Ground-state phase diagram of the 3-state Potts model on the fcc lattice of corners and face centres

The infinite fcc lattice of corners and face centres consists of the integer points (x, y, z) with no odd coordinate (type A) or two (type B), with metric R² = x² + y² + z². Each site has one of 3 colours s, and H = Σ J δ(sᵢ, sⱼ), counting each pair once, with couplings labelled by symmetry class.

class | R² | example | pairs per site
1 | 2 | (0,0,0) to (1,1,0), A–B | 3
1′ | 2 | (1,1,0) to (1,0,1), B–B | 3
2 | 4 | (−1,1,0) to (1,1,0), B–B, ends share 2 class-1 neighbours | 3/2

Bound the ground-state energy per site, E₀, for all real J₁, J₁′ and J₂.

With spatial averages P = ⟨δ(sᵢ, sⱼ)⟩, the energy per site is E = 3J₁P₁ + 3J₁′P₁′ + (3/2)J₂P₂. An inequality that holds in every state of a small cluster can be averaged over all the cluster's symmetry images. That makes it a linear constraint on these moments in any configuration, periodic or not. Below, a, b, c, … are the values on a cluster's sites, in order, and brackets give the classes of their pairs.

On the right triangle a (0,0,0), b (−1,1,0), c (1,1,0) [ab, ac in class 1; bc in 2], weights −1, 1, 1 give ⟨Σ N²⟩ = 3 − 4P₁ + 2P₂ ≥ 1, or L₁ = 1 − 2P₁ + P₂ ≥ 0. Here N is the total weight of the sites of one colour, and 3 integers with a given sum have the least Σ N² when as equal as possible.
On the equilateral triangle a (0,0,0), b (1,1,0), c (1,0,1) [ab, ac in 1; bc in 1′], weights −1, 1, 1 give ⟨Σ N²⟩ = 3 − 4P₁ + 2P₁′ ≥ 1, or L₂ = 1 − 2P₁ + P₁′ ≥ 0.
On (1,−1,0), (1,1,0), (1,0,1) [ac, bc in 1′; ab in 2], weights 1, 1, −1 give ⟨Σ N²⟩ = 3 − 4P₁′ + 2P₂ ≥ 1, or L₃ = 1 − 2P₁′ + P₂ ≥ 0.
On the square a (1,0,−1), b (1,−1,0), c (1,1,0), d (1,0,1) [ab, ac, bd, cd in 1′; ad, bc in 2], unit weights give ⟨Σ N²⟩ = 4 + 8P₁′ + 4P₂ ≥ 4+1+1, or L₄ = −1 + 4P₁′ + 2P₂ ≥ 0.
On the regular tetrahedron a (0,0,0), b (1,1,0), c (1,0,1), d (0,1,1) [ab, ac, ad in 1; bc, bd, cd in 1′], unit weights give ⟨Σ N²⟩ = 4 + 6P₁ + 6P₁′ ≥ 4+1+1, or L₅ = −1 + 3P₁ + 3P₁′ ≥ 0.
On the sites of L₅, weights −1, 1, 1, 1 give ⟨Σ N²⟩ = 4 − 6P₁ + 6P₁′ ≥ 1+1, or L₆ = 1 − 3P₁ + 3P₁′ ≥ 0.
On a (1,0,−1), b (1,−1,0), c (0,0,0), d (1,1,0), e (1,0,1) [ac, bc, cd, ce in 1; ab, ad, be, de in 1′; ae, bd in 2], unit weights give ⟨Σ N²⟩ = 5 + 8P₁ + 8P₁′ + 4P₂ ≥ 4+4+1, or L₇ = −1 + 2P₁ + 2P₁′ + P₂ ≥ 0.
On the sites of L₇, weights 1, 1, −2, 1, 1 give ⟨Σ N²⟩ = 8 − 16P₁ + 8P₁′ + 4P₂ ≥ 1+1, or L₈ = 3 − 8P₁ + 4P₁′ + 2P₂ ≥ 0.
On a (0,−1,−1), b (−1,0,−1), c (1,0,−1), d (0,1,−1), e (−1,−1,0), f (1,−1,0), g (−1,1,0), k (1,1,0), l (0,−1,1), m (−1,0,1), o (1,0,1), p (0,1,1), with [ab] for δ(a, b), add these lines, whose means follow the arrows:
  2([ab] + [ac] + [ae] + [af] + [bd] + [be] + [bg] + [cd] + [cf] + [ck] + [dg] + [dk] + [el] + [em] + [fl] + [fo] + [gm] + [gp] + [ko] + [kp] + [lm] + [lo] + [mp] + [op]) → 48P₁′
  [ad] + [al] + [bc] + [bm] + [co] + [dp] + [ef] + [eg] + [fk] + [gk] + [lp] + [mo] → 12P₂
Over 3¹² states the least sum is 8, so L₉ = −2 + 12P₁′ + 3P₂ ≥ 0.

These, with the obvious P₁ ≥ 0, P₂ ≥ 0 and 1 − P₂ ≥ 0, enclose a polytope with 16 vertices. As E is linear, its least value at a vertex bounds E₀ from below.

vertex | k with Lₖ = 0 | P₁ | P₁′ | P₂ | E
I | 1, 2, 3 | 1 | 1 | 1 | (6J₁ + 6J₁′ + 3J₂)/2
II | 2, 6 | 2/3 | 1/3 | 1 | (4J₁ + 2J₁′ + 3J₂)/2
III | 5, 6 | 1/3 | 0 | 1 | (2J₁ + 3J₂)/2
IV | 3 | 0 | 1 | 1 | (6J₁′ + 3J₂)/2
V | 5 | 0 | 1/3 | 1 | (2J₁′ + 3J₂)/2
VI | 1, 3 | 1/2 | 1/2 | 0 | (3J₁ + 3J₁′)/2
VII | 5, 6, 9 | 1/3 | 0 | 2/3 | J₁ + J₂
VIII | 3, 7 | 0 | 1/2 | 0 | 3J₁′/2
IX | 2, 6, 8 | 2/3 | 1/3 | 1/2 | (8J₁ + 4J₁′ + 3J₂)/4
X | 5, 7 | 0 | 1/3 | 1/3 | (2J₁′ + J₂)/2
XI | 4, 7 | 1/4 | 1/4 | 0 | (3J₁ + 3J₁′)/4
XII | 1, 2, 8 | 3/4 | 1/2 | 1/2 | (9J₁ + 6J₁′ + 3J₂)/4
XIII | 1, 4, 8 | 1/2 | 1/4 | 0 | (6J₁ + 3J₁′)/4
XIV | 4, 6, 8 | 1/2 | 1/6 | 1/6 | (6J₁ + 2J₁′ + J₂)/4
XV | 4, 6, 9 | 5/12 | 1/12 | 1/3 | (5J₁ + J₁′ + 2J₂)/4
XVI | 4, 5, 7, 9 | 1/4 | 1/12 | 1/3 | (3J₁ + J₁′ + 2J₂)/4

Periodic structures realize these:
I: colour 1 everywhere.
II: colour 1 at (0,1,1); otherwise colour 2, with periods (2,0,0), (0,2,0), (0,0,2) (4-site cell).
III: colour 1 at (1,0,1); colour 2 at (1,1,0); otherwise colour 3, with periods (2,0,0), (0,2,0), (0,0,2) (4-site cell).
IV: colour 1 on type A and colour 2 on type B.
V: colour 1 at (1,0,1); colour 2 at (0,0,0); otherwise colour 3, with periods (2,0,0), (0,2,0), (0,0,2) (4-site cell).
VI: colour 1 where x − y + z ≡ 0 mod 4; otherwise colour 2 (8-site cell).
VII: colour 1 at (1,0,1), (0,1,3); colour 2 at (0,0,0), (0,1,1), (1,0,3); otherwise colour 3, with periods (2,0,0), (0,2,0), (0,0,4) (8-site cell).
VIII: colour 1 at (0,0,0), (0,0,2); colour 2 at (1,1,0), (1,0,1), (0,1,1); otherwise colour 3, with periods (2,2,0), (2,0,2), (0,2,2) (8-site cell).
IX: colour 1 at (0,1,1), (1,0,3); colour 2 at (1,0,−1), (0,3,1); otherwise colour 3, with periods (2,2,0), (2,−2,0), (2,0,4) (16-site cell).
X: colour 1 at (0,0,0), (0,2,0), (0,0,2), (0,2,2); colour 2 at (1,0,−1), (1,1,0), (0,1,1), (0,3,1), (1,3,2), (1,0,3); otherwise colour 3, with periods (2,2,0), (2,−2,0), (2,0,4) (16-site cell).
XI: colour 1 at (0,0,0), (3,1,0), (0,2,0), (3,0,1), (0,1,1), (3,2,1), (1,3,2), (0,3,3); colour 2 at (2,0,0), (2,2,0), (1,3,0), (2,1,1), (0,3,1), (1,1,2), (1,0,3), (1,2,3); otherwise colour 3, with periods (2,0,2), (0,4,0), (−2,0,4) (24-site cell).
XII: colour 1 at (3,3,0), (0,1,1), (2,1,1); colour 2 at (3,3,2), (1,0,3), (1,2,3); otherwise colour 3, with periods (4,0,0), (0,4,0), (0,0,4) (32-site cell).
XIII: colour 1 at (1,3,0), (0,1,1), (2,1,1), (1,3,2), (3,0,3), (3,2,3); colour 2 at (3,1,0), (1,0,1), (1,2,1), (3,1,2), (0,3,3), (2,3,3); otherwise colour 3, with periods (4,0,0), (0,4,0), (0,0,4) (32-site cell).
XIV: colour 1 at (1,3,0), (0,1,1), (2,1,1), (1,3,2), (3,0,3), (3,2,3); colour 2 at (3,3,0), (1,0,1), (1,2,1), (3,3,2), (0,1,3), (2,1,3); otherwise colour 3, with periods (4,0,0), (0,4,0), (0,0,4) (32-site cell).
XV: colour 1 at (1,3,0), (0,1,1), (2,1,1), (1,3,2), (3,0,3), (3,2,3); colour 2 at (3,1,0), (3,3,0), (1,0,1), (1,2,1), (3,1,2), (3,3,2), (1,0,3), (1,2,3); otherwise colour 3, with periods (4,0,0), (0,4,0), (0,0,4) (32-site cell).
XVI: colour 1 at (3,1,0), (3,3,0), (1,0,1), (1,2,1), (3,1,2), (3,3,2), (1,0,3), (1,2,3); colour 2 at (0,0,0), (0,2,0), (1,3,0), (0,1,1), (2,1,1), (2,3,1), (0,0,2), (0,2,2), (1,3,2), (3,0,3), (2,1,3), (3,2,3); otherwise colour 3, with periods (4,0,0), (0,4,0), (0,0,4) (32-site cell).

As all 16 are realized, the bound is always exact. A realized vertex is a ground state wherever no adjacent vertex (in brackets) is lower, for example:
X: J₂ ≥ 0 (V), J₁′ ≥ J₂ (VIII), J₁ ≥ J₁′ (XVI).
XI: J₁′ ≥ J₁ (VIII), J₁ ≥ 0 (XIII), J₂ ≥ J₁′ (XVI).
XII: J₁ + 2J₁′ + J₂ ≥ 0 (I), J₁ + 2J₁′ ≤ 0 (IX), J₁ + J₁′ + J₂ ≤ 0 (XIII).
XIII: J₁′ ≥ 0 (VI), J₁ ≤ 0 (XI), J₁ + J₁′ + J₂ ≥ 0 (XII), J₂ ≥ J₁′ (XIV).
XIV: J₁ + J₁′ + J₂ ≥ 0 (IX), J₁′ ≥ J₂ (XIII), J₂ ≥ J₁ + J₁′ (XV).
XV: 2J₂ ≥ J₁ + J₁′ (VII), J₁ + J₁′ ≥ J₂ (XIV), J₁ ≤ 0 (XVI).
XVI: J₁ + 2J₂ ≥ J₁′ (VII), J₁′ ≥ J₁ (X), J₁′ ≥ J₂ (XI), J₁ ≥ 0 (XV).

The last table starts from the box in which each moment has its own range, and admits the Lₖ by cluster size. It counts the region's vertices and those that a structure realizes. The searches whose results were kept took 1 s.

inequalities | vertices | realized | relative volume
none | 8 | 2 | 2.49
up to 3 sites | 8 | 4 | 1.25
up to 4 sites | 13 | 8 | 1.02
up to 5 sites | 15 | 14 | 1.001
up to 12 sites | 16 | 16 | 1.000